A ground-state bootstrap for a spin-½ chain of period two with XIZ, ZYY, XX and XZ terms

Each cell n ∈ ℤ has two spins ½, with Pauli matrices (Xₙ, Yₙ, Zₙ) and (X′ₙ, Y′ₙ, Z′ₙ), and

H = Σₙ [XₙZₙ₊₁ − 0.5 ZₙY′ₙYₙ₊₁ + 1.5 X′ₙXₙ₊₁ − 2 XₙZ′ₙ].

Without a trial state, bound ⟨XₙX′ₙ⟩ and the energy per cell, e, in every translation-invariant ground state.

Bounds are rounded outwards (lower ones down, upper ones up). Widths and percentages come from the printed bounds.

A ground state is stationary and no local operator A can lower its energy, so ⟨[H, A]⟩ = 0 and ⟨A†[H, A]⟩ ≥ 0. For example,

[H, Xₙ] = 2i(Xₙ₋₁Yₙ + 0.5Zₙ₋₁Y′ₙ₋₁Zₙ − 0.5YₙY′ₙYₙ₊₁),
[H, Zₙ] = 2i(−1.5X′ₙ₋₁Yₙ + 2YₙZ′ₙ − YₙZₙ₊₁ − 0.5Zₙ₋₁Y′ₙ₋₁Xₙ),
[H, X′ₙ] = 2i(−2XₙY′ₙ + 0.5ZₙZ′ₙYₙ₊₁),
[H, Z′ₙ] = 2i(−1.5Y′ₙXₙ₊₁ − 0.5ZₙX′ₙYₙ₊₁).

A semidefinite program over locally translation-invariant density matrices on four spins (ordered 1, 1′, 2, …) gives only ⟨XₙX′ₙ⟩ ≥ −1. Each line adds one equation, or the real part of one inequality, rescaled and with its strings translated to the origin. It was picked for its gain and brevity, from up to 12 violated ones tried at that step. Its value at the previous optimum and the program's new bound follow. Any last steps that gained almost nothing are left out.
- A = Y′₁: ⟨4X₁X′₁ + 3Z′₁X₂⟩ = 0 (was −4.00), and now ⟨XₙX′ₙ⟩ ≥ −0.601.

Starting afresh from ⟨XₙX′ₙ⟩ ≤ 1:
- A = Y′₁: ⟨4X₁X′₁ + 3Z′₁X₂⟩ = 0 (was 4.00), and now ⟨XₙX′ₙ⟩ ≤ 0.601.

Starting afresh from e ≤ 3.225:
- A = Z₁: ⟨4X₁Z′₁ − 3X′₁X₂ − 2X₁Z₂ + Z₁Y′₁Y₂⟩ ≥ 0 (was −6.45), and now e ≤ 0.001.

The state may be averaged over complex conjugation and over the Pauli strings that commute with H, which settles many equations. With the remaining ones that fit the window (for single strings A within it), and the inequalities of all A on k adjacent spins, the bounds are as follows. Widths are those of e, relative to the estimate |e| ≈ 3.10904 from the trial state below.

spins | k | equations | ⟨XₙX′ₙ⟩ | e | width / |e| | time
3 | 1 | 2 | −0.601 to 0.601 | −3.726 to 0.001 | 120% | 0.05 s
4 | 1 | 7 | −0.599 to 0.600 | −3.225 to 0.001 | 104% | 0.1 s
5 | 3 | 44 | −0.462 to 0.370 | −3.1321 to −2.735 | 13% | 2 s

A matrix-product state of bond dimension 32 has ⟨XₙX′ₙ⟩ = −0.0625 and proves e ≤ −3.10904. On five spins:

conditions | ⟨XₙX′ₙ⟩
equations only | −0.568 to 0.568
equations, k = 1 | −0.536 to 0.533
equations, k = 2 | −0.516 to 0.468
equations, k = 3 | −0.462 to 0.370
e ≤ −3.10904 only | −0.251 to 0.142
equations, k = 3, e ≤ −3.10904 | −0.146 to 0.051

The interval from commutators, of width 0.832, is 2.1 times wider than the one from the trial energy, of width 0.393. On five spins positivity alone gives e ≥ −3.1387, and commutators raise that to −3.1321, closing about 22% of its gap to −3.10904. Without a trial state, the best bounds are −0.462 ≤ ⟨XₙX′ₙ⟩ ≤ 0.370 and −3.1321 ≤ e ≤ −2.735. They come from the first table's row for five spins. The programs' certificates are not printed.